Do the charges −1, −1.1 and 3/2 bind at masses 1, 0.8 and 0.1?

In the 3D continuum (ħ = 1), three particles with masses 1, 0.8 and 0.1 and charges −1, −1.1 and 3/2 have
H = p₁²/2 + 5p₂²/8 + 5p₃² + 1.1/r₁₂ − 3/(2r₁₃) − 1.65/r₂₃.
E is the bottom of the spectrum at zero total momentum.

Final and intermediate bounds are rounded outwards (lower ones down, upper ones up), with their coefficients rounded in the safe direction. Percentages come from the printed numbers.

1. The threshold. The atom 13 has reduced mass 1/11 and energy −9/88 and the atom 23 has reduced mass 4/45 and energy −0.121, so binding means E < −0.121. Far away, particle 1 feels −0.4/r, which guarantees some binding but not how much.

2. One exponential. Any state's mean energy bounds E from above. Put r₁₂ = x + y, r₁₃ = x + z, r₂₃ = y + z, with volume r₁₂r₁₃r₂₃ dx dy dz. For the weight exp(−αx − βy − γz), let Π = αβγ. In units of 1/Π³, the overlap (the integral of 1) is 2(α + β + γ)(αβ + αγ + βγ) − 4Π, and the integral of 1/r₁₂ is 2α²β² + (α + β + γ)Π. By parts, ψ = e^(−F) has ⟨p²⟩ = ⟨∇²F⟩/2. Between two exponentials with exponents a, b and a′, b′ at a particle, its p² gives (a + b)(a′ + b′) − (ab′ + a′b)(1 − cos θ), with θ the angle there, and the integral of 1 − cos θ₁ is 4α²(β + γ). Take ψ = exp(−r₁₂/2 − 3r₁₃/2 − 2r₂₃).
ψ² has (α, β, γ) = (4, 5, 7), Π = 140 and overlap 2·16·83 − 4·140 = 2096. 1/r₁₂ gives 2·20² + 2240 = 3040, 1/r₁₃ gives 2·28² + 2240 = 3808 and 1/r₂₃ gives 2·35² + 2240 = 4690.
Then p₁² gives (1/2)·3040 + (3/2)·3808 = 7232, p₂² gives (1/2)·3040 + 2·4690 = 10900 and p₃² gives (3/2)·3808 + 2·4690 = 15092. The kinetic energy is (1/2)·7232 + (5/8)·10900 + 5·15092 = 171777/2 and the net attraction is −1.1·3040 + (3/2)·3808 + 1.65·4690 = 20213/2.
Multiplying the exponents by λ gives ⟨H⟩ ≤ 40.9774λ² − 4.82180λ. At λ ≈ 0.05883, E ≤ −4.82180²/(4·40.9774) ≤ −0.14184. That is 17.2% below −0.121.

3. Two exponentials. Take ψ = φ + 0.8χ, with φ = exp(−r₁₂ − 6r₁₃ − 3r₂₃) and χ = exp(−2r₁₂ − r₁₃ − 7r₂₃).
φ² has (α, β, γ) = (14, 8, 18), Π = 2016 and overlap 2·40·508 − 4·2016 = 32576. 1/r₁₂ gives 2·112² + 80640 = 105728, 1/r₁₃ gives 2·252² + 80640 = 207648 and 1/r₂₃ gives 2·144² + 80640 = 122112.
Then p₁² gives 105728 + 6·207648 = 1351616, p₂² gives 105728 + 3·122112 = 472064 and p₃² gives 6·207648 + 3·122112 = 1612224. The kinetic energy is (1/2)·1351616 + (5/8)·472064 + 5·1612224 = 9031968 and the net attraction is −1.1·105728 + (3/2)·207648 + 1.65·122112 = 396656.
φχ has (α, β, γ) = (10, 13, 17), Π = 2210 and overlap 2·40·521 − 4·2210 = 32840. 1/r₁₂ gives 2·130² + 88400 = 122200, 1/r₁₃ gives 2·170² + 88400 = 146200 and 1/r₂₃ gives 2·221² + 88400 = 186082. The three 1 − cos θ give 12000, 18252 and 26588.
Then p₁² gives 21·32840 − 13·12000 = 533640, p₂² gives 36·32840 − 13·18252 = 944964 and p₃² gives 72·32840 − 45·26588 = 1168020. The kinetic energy is (1/2)·533640 + (5/8)·944964 + 5·1168020 = 13395045/2 and the net attraction is −1.1·122200 + (3/2)·146200 + 1.65·186082 = 391915.3.
χ² has (α, β, γ) = (6, 18, 16), Π = 1728 and overlap 2·40·492 − 4·1728 = 32448. 1/r₁₂ gives 2·108² + 69120 = 92448, 1/r₁₃ gives 2·96² + 69120 = 87552 and 1/r₂₃ gives 2·288² + 69120 = 235008.
Then p₁² gives 2·92448 + 87552 = 272448, p₂² gives 2·92448 + 7·235008 = 1829952 and p₃² gives 87552 + 7·235008 = 1732608. The kinetic energy is (1/2)·272448 + (5/8)·1829952 + 5·1732608 = 9942984 and the net attraction is −1.1·92448 + (3/2)·87552 + 1.65·235008 = 417398.4.
Relative to φ², the other two have the weights 1.6·(1008/1105)³ ≈ 1.214548 and 0.64·(7/6)³ = 686/675. The sums are about 105438.5 for the norm, 27271450 for the kinetic energy and 1296856 for the attraction.
Multiplying the exponents by λ gives ⟨H⟩ ≤ 258.648λ² − 12.2996λ. At λ ≈ 0.02378, E ≤ −12.2996²/(4·258.648) ≤ −0.14622.

Result: E ≤ −0.14622. The system is bound by at least 0.14622 − 0.121 = 0.02522, or about 20.8% of the atom's binding energy. A large basis gives −0.15507 (uncertified), so the proof finds about 74% of the binding.
Step 3's state has ⟨1/r₁₂⟩ ≤ 0.0786, ⟨1/r₁₃⟩ ≈ 0.107 and ⟨1/r₂₃⟩ ≈ 0.132. So it stays below −0.121 while the coefficient of 1/r₁₂ is under 1.1 + 0.02522/0.0786 ≥ 1.42.

Second case. Three particles with masses 1, 0.8 and 0.1 and charges −1, −1.2 and 3/2 have
H = p₁²/2 + 5p₂²/8 + 5p₃² + 1.2/r₁₂ − 3/(2r₁₃) − 1.8/r₂₃.

1. The threshold. The atom 13 has reduced mass 1/11 and energy −9/88 and the atom 23 has reduced mass 4/45 and energy −0.144, so binding means E < −0.144. Far away, particle 1 feels −0.3/r, which guarantees some binding but not how much.

2. One exponential. Take ψ = exp(−r₁₂/2 − r₁₃ − 5r₂₃/2).
ψ² has (α, β, γ) = (3, 6, 7), Π = 126 and overlap 2·16·81 − 4·126 = 2088. 1/r₁₂ gives 2·18² + 2016 = 2664, 1/r₁₃ gives 2·21² + 2016 = 2898 and 1/r₂₃ gives 2·42² + 2016 = 5544.
Then p₁² gives (1/2)·2664 + 2898 = 4230, p₂² gives (1/2)·2664 + (5/2)·5544 = 15192 and p₃² gives 2898 + (5/2)·5544 = 16758. The kinetic energy is (1/2)·4230 + (5/8)·15192 + 5·16758 = 95400 and the net attraction is −1.2·2664 + (3/2)·2898 + 1.8·5544 = 11129.4.
Multiplying the exponents by λ gives ⟨H⟩ ≤ 45.6897λ² − 5.33017λ. At λ ≈ 0.05833, E ≤ −5.33017²/(4·45.6897) ≤ −0.15545. That is 8.0% below −0.144.

3. Two exponentials. Take ψ = φ + 0.9χ, with φ = exp(−r₁₂ − r₁₃ − 5r₂₃) and χ = exp(−r₁₂ − 5r₁₃ − 2r₂₃).
φ² has (α, β, γ) = (4, 12, 12), Π = 576 and overlap 2·28·240 − 4·576 = 11136. 1/r₁₂ gives 2·48² + 16128 = 20736, 1/r₁₃ gives 2·48² + 16128 = 20736 and 1/r₂₃ gives 2·144² + 16128 = 57600.
Then p₁² gives 20736 + 20736 = 41472, p₂² gives 20736 + 5·57600 = 308736 and p₃² gives 20736 + 5·57600 = 308736. The kinetic energy is (1/2)·41472 + (5/8)·308736 + 5·308736 = 1757376 and the net attraction is −1.2·20736 + (3/2)·20736 + 1.8·57600 = 109900.8.
φχ has (α, β, γ) = (8, 9, 13), Π = 936 and overlap 2·30·293 − 4·936 = 13836. 1/r₁₂ gives 2·72² + 28080 = 38448, 1/r₁₃ gives 2·104² + 28080 = 49712 and 1/r₂₃ gives 2·117² + 28080 = 55458. The three 1 − cos θ give 5632, 6804 and 11492.
Then p₁² gives 12·13836 − 6·5632 = 132240, p₂² gives 18·13836 − 7·6804 = 201420 and p₃² gives 42·13836 − 27·11492 = 270828. The kinetic energy is (1/2)·132240 + (5/8)·201420 + 5·270828 = 3092295/2 and the net attraction is −1.2·38448 + (3/2)·49712 + 1.8·55458 = 128254.8.
χ² has (α, β, γ) = (12, 6, 14), Π = 1008 and overlap 2·32·324 − 4·1008 = 16704. 1/r₁₂ gives 2·72² + 32256 = 42624, 1/r₁₃ gives 2·168² + 32256 = 88704 and 1/r₂₃ gives 2·84² + 32256 = 46368.
Then p₁² gives 42624 + 5·88704 = 486144, p₂² gives 42624 + 2·46368 = 135360 and p₃² gives 5·88704 + 2·46368 = 536256. The kinetic energy is (1/2)·486144 + (5/8)·135360 + 5·536256 = 3008952 and the net attraction is −1.2·42624 + (3/2)·88704 + 1.8·46368 = 165369.6.
Relative to φ², the other two have the weights 1.8·(8/13)³ ≈ 0.4194811 and 0.81·(4/7)³ ≈ 0.1511370. The sums are about 19464.53 for the norm, 2860720 for the kinetic energy and 188694.7 for the attraction.
Multiplying the exponents by λ gives ⟨H⟩ ≤ 146.971λ² − 9.69428λ. At λ ≈ 0.03298, E ≤ −9.69428²/(4·146.971) ≤ −0.15985.

Result: E ≤ −0.15985. The system is bound by at least 0.15985 − 0.144 = 0.01585, or about 11.0% of the atom's binding energy. A large basis gives −0.16826 (uncertified), so the proof finds about 65% of the binding.
Step 3's state has ⟨1/r₁₂⟩ ≤ 0.0734, ⟨1/r₁₃⟩ ≈ 0.0932 and ⟨1/r₂₃⟩ ≈ 0.149. So it stays below −0.144 while the coefficient of 1/r₁₂ is under 1.2 + 0.01585/0.0734 ≥ 1.41.